The occupation of 4a″ in propionitrile from energy bounds alone

Propionitrile, C₃H₅N, has the SMILES CCC#N, whose order numbers its heavy atoms. The conformer taken has these (x, y, z) in Å and their images under x → −x: C1 (0, 0.54, 0.88), C2 (0, −0.61, −0.14), C3 (0, −0.14, −1.53), N4 (0, 0.25, −2.62), H on C1 (−0.89, 1.17, 0.76), H on C1 (0, 0.13, 1.89), H on C2 (−0.88, −1.25, 0). Ĥ is the Coulomb Hamiltonian of 8 electrons (22 more are frozen) in 7 orbitals: 2a″² 11a′² 12a′² 3a″² of Hartree–Fock (RHF) in cc-pVDZ, and the span of their 3 most occupied MP2 natural virtuals. Its rounded integrals define a finite-basis problem, not the continuum one. Energies are in mEh, with totals counted from E(RHF) = −170.975 Eh. The Fock levels are 2a″ −539 (46% on H), 11a′ −537 (44% on N4), 12a′ −453 (50% on N4), 3a″ −452 (50% on N4), 4a″ 358 (52% on C3), 13a′ 360 (51% on C3) and 14a′ 1021. Percentages are uncertified weights of orbitals on atoms (all H together) and, below, of vectors in excitations i → a of the RHF determinant (only the largest are listed).

ψ is the lowest of 254 ¹A′ states (in Cs), and A is the occupation of 4a″, the number of electrons in that orbital. Operators are projected on these states. Enclose ⟨A⟩ in ψ from the concavity of the lowest energy of Ĥ + λA, using a sharp floor under the second level and these trial states, found anew at each λ in fixed orbitals: configuration interaction truncated by excitation rank. Bounds are rounded outwards. Widths are taken from the printed bounds; other table entries, intermediate steps and diagnostics use unrounded values.

As exceptions, the worked example's bounds on ⟨A⟩, its δ, each λ* and ratios quoted in the text come from the printed numbers. The Ritz bound U is rounded up, and Temple's L down.

The RHF value is 0. A's spectrum lies between A₋ = 0 and A₊ = 2. With ψ as a trial state, the lowest ¹A′ level of Ĥ + λA obeys E₀(λ) ≤ E₀(0) + λ⟨A⟩. So ⟨A⟩ is enclosed by a Ritz bound U ≥ E₀(0) and Temple's L = E − σ²/(β − E) ≤ E₀(±λ), where E and σ are a trial state's mean energy and spread. β is the second level (at λ = 0, 49% 12a′ → 13a′) rounded down, and is proved by an untimed Cholesky factorization after lifting the lowest state. λ is in mEh.

CISDT (131 functions) has U = −74.8. At λ = 1000, L = −53.24 − 70.537²/(507 + 53.24) ≈ −62.2, so ⟨A⟩ ≥ (−62.2 + 74.8)/1000 ≈ 0.01. At λ = −200, L = −87.29 − 106.24²/(228 + 87.29) ≈ −123.1, so ⟨A⟩ ≤ (−74.8 + 123.1)/200 ≈ 0.25.
λ | E | σ | β | L | ⟨A⟩
−1000 | −1173.0 | 82.3 | −1135 | −1351.6 | ≤ 1.28
−500 | −211.6 | 148 | −171 | −751.6 | ≤ 1.36
−200 | −87.3 | 106 | 228 | −123.1 | ≤ 0.25
−100 | −80.0 | 99.1 | 303 | −105.7 | ≤ 0.31
−50 | −77.2 | 96.3 | 334 | −99.8 | ≤ 0.50
0 | −74.8 | 93.9 | 362 | −95.0 | –
200 | −67.5 | 86.2 | 434 | −82.4 | ≥ −0.04
500 | −60.4 | 78.5 | 478 | −71.9 | ≥ 0.00
1000 | −53.2 | 70.5 | 507 | −62.2 | ≥ 0.01
2000 | −45.6 | 62.1 | 528 | −52.4 | ≥ 0.01

Summed over excited states, the uncertified curvature −E₀″(0) is χ = 2×0.0734²/746 (64% 12a′ 3a″ → 4a″ 13a′) + 2×0.148²/987 (55% 12a′² → 13a′²) + 2×0.0977²/1314 (56% 11a′ → 14a′) + 2×0.113²/1370 (37% 11a′² → 4a″²) + … ≈ 0.000134. If the uncertainty δ = U − L(0) = 20.2 and χ stayed constant, ±λ would give a width of 2δ/λ + χλ, which is least, 0.15, at λ* = √(40.4/0.000134) ≈ 550. At the two best λ, though, E − L is 8.9 and 36. Of the actual 0.24, rounding aside, about 71% comes from the errors of L, 21% from curvature and the rest from the error of U. Upper bounds E cannot replace L: doing so at λ = ±50 would claim [0.0425, 0.0483], and miss the true 0.0509.

For each trial space, trying round λ in a range set by λ*, the excitation gap and A's spread, and with the width in units of 0.0509, the distance from RHF's 0 to the uncertified true 0.0509:
trial | dimension | ms each | δ | λ* | best λ tried | lower | upper | width
RHF | 1 | <0.1 | 360 | 2300 | 2000, −200 | A₋ | A₊ | 39
CISD | 49 | 0.3 | 21 | 560 | 1000, −200 | 0.01 | 0.25 | 4.7
CISDT | 131 | 0.7 | 20 | 550 | 1000, −200 | 0.01 | 0.25 | 4.7
CISDTQ | 218 | 2 | 0.30 | 67 | 100, −50 | 0.042 | 0.062 | 0.39
CISDTQ5 | 248 | 2 | 0.12 | 42 | ±50 | 0.045 | 0.058 | 0.26

From CISDT to CISDTQ5, δ shrinks 170-fold and the width 18-fold. The largest changes of occupation from RHF are 11a′ −0.006, 12a′ −0.045, 3a″ −0.047, 4a″ +0.051 and 13a′ +0.045 (uncertified).

Varying C3–N4 (moving its two sides rigidly), with new orbitals but λ kept near its best value above, CISDTQ5 gives:
C3–N4 | RHF value | β − U | δ | λ | lower | upper
1.00 Å | 0 | 604 | 0.019 | ±20 | 0.0274 | 0.0306
1.16 Å | 0 | 440 | 0.12 | ±50 | 0.045 | 0.058
1.40 Å | 0 | 296 | 1.7 | ±100 | 0.067 | 0.144
1.60 Å | 0 | 227 | 7.0 | 200, −100 | 0.07 | 0.30
1.90 Å | 0 | 195 | 2.7 | 200, −100 | 0.042 | 0.124

So ⟨A⟩ rises at each step up to 1.40 Å.